Slowest relaxation of a stirred mixture of 2 species

N particles react by
2A ⇌ 2B, k = 9 forward, 4 back
A + B ⇌ 2B, k = 3 forward, 2 back
at rates k·nn′/N, or k·n(n − 1)/N for like reactants. Bound the master equation's least nonzero decay rate Δ, over all compositions, as N → ∞.

All bounds are rounded outwards (lower ones down, upper ones up). The percentage width comes from the printed bounds.

Write dp/dt = −Hp/N. Detailed balance holds at A:B = 2:3, so H is similar to a sum of positive terms hᵢⱼ, one for each pair of particles. Two particles: H = [[18,0,−8], [0,3,−4], [−18,−3,12]] on AA,AB,BB. So a pair term has norm at most 27.557.

Upper bounds. The fractions obey a′ = −18a² − 3ab + 10b², b′ = 18a² + 3ab − 10b². Near an equilibrium, linear observables are eigenfunctions up to an error of order 1/√N, so each nonzero eigenvalue x of the linearized dynamics is at least Δ. Its matrix is minus the Jacobian. For example, by composition A:B,
2:3 has [[81,−54], [−81,54]]/5, x(x − 27) = 0, so Δ ≤ 27.

Lower bounds. H² sums products of pair terms that coincide (≥ 0), share one particle (T) or are disjoint (R ≥ 0). If T + tR ≥ κH for n particles and some fixed t, averaging over the n-subsets of N particles gives T + tR(n − 3)/(N − 3) ≥ κH(N − 2)/(n − 2). For large N the left side is at most H², so Δ ≥ κ/(n − 2). For n = 3, κ is the least generalized eigenvalue away from the zero mode. On the class of connected states on which H acts:
AAA,AAB,ABB,BBB: H = [[54,0,−8,0], [0,24,−4,−24], [−54,−6,18,−12], [0,−18,−6,36]], T = [[1944,0,−336,96], [0,522,−12,−672], [−2268,−18,510,−324], [324,−504,−162,900]], 2κ³ − 147κ² + 3243κ − 20460 = 0, κ = 10.88
So Δ ≥ 10.8.
For n = 4, t = 1, κ is the least generalized eigenvalue away from the zero mode. On the class of connected states on which H acts:
AAAA,AAAB,AABB,ABBB,BBBB: H = [[108,0,−8,0,0], [0,63,−4,−24,0], [−108,−9,42,−12,−48], [0,−54,−12,45,−24], [0,0,−18,−9,72]], T + R = [[9720,0,−960,96,384], [0,3834,−168,−1824,768], [−12960,−378,2820,−288,−3744], [1296,−4104,−288,2718,−1872], [1944,648,−1404,−702,4464]], κ = 27.21
So Δ ≥ 13.6.

Lower bounds on Δ as n grows. Knabe's version uses only the n-particle gap ε and the pair term's norm, and the other columns are κ/(n − 2):
n | largest matrix | gap ε of H ≥ | Knabe (ε − 27.557)/(n − 2) | t = 0 | t = 1 | t = 100 | seconds
3 | 4 | 16.32 | none | 10.8 | 10.8 | 10.8 | 0.01
4 | 5 | 32.65 | 2.5465 | 10.8 | 13.6 | 26.9907 | 0.01
5 | 6 | 54.42 | 8.95 | 10.8 | 16.3 | 26.9955 | 0.01
7 | 8 | 114.2 | 17.3286 | 10.8 | 21.7 | 26.9977 | 0.01
10 | 11 | 242.4 | 26.8 | 10.8 | 26.87 | 26.9987 | 0.01
15 | 16 | 377.4 | 26.911 | 10.8 | 26.927 | 26.9992 | 0.01
25 | 26 | 647.5 | 26.9 | 10.8 | 26.960 | 26.9995 | 0.02

So 26.9995 ≤ Δ ≤ 27, a width of 0.0019% of the upper bound. A worst state (uncertified) at n = 25, t = 100 has mean composition 41:59%, against 40:60% for the best equilibrium above.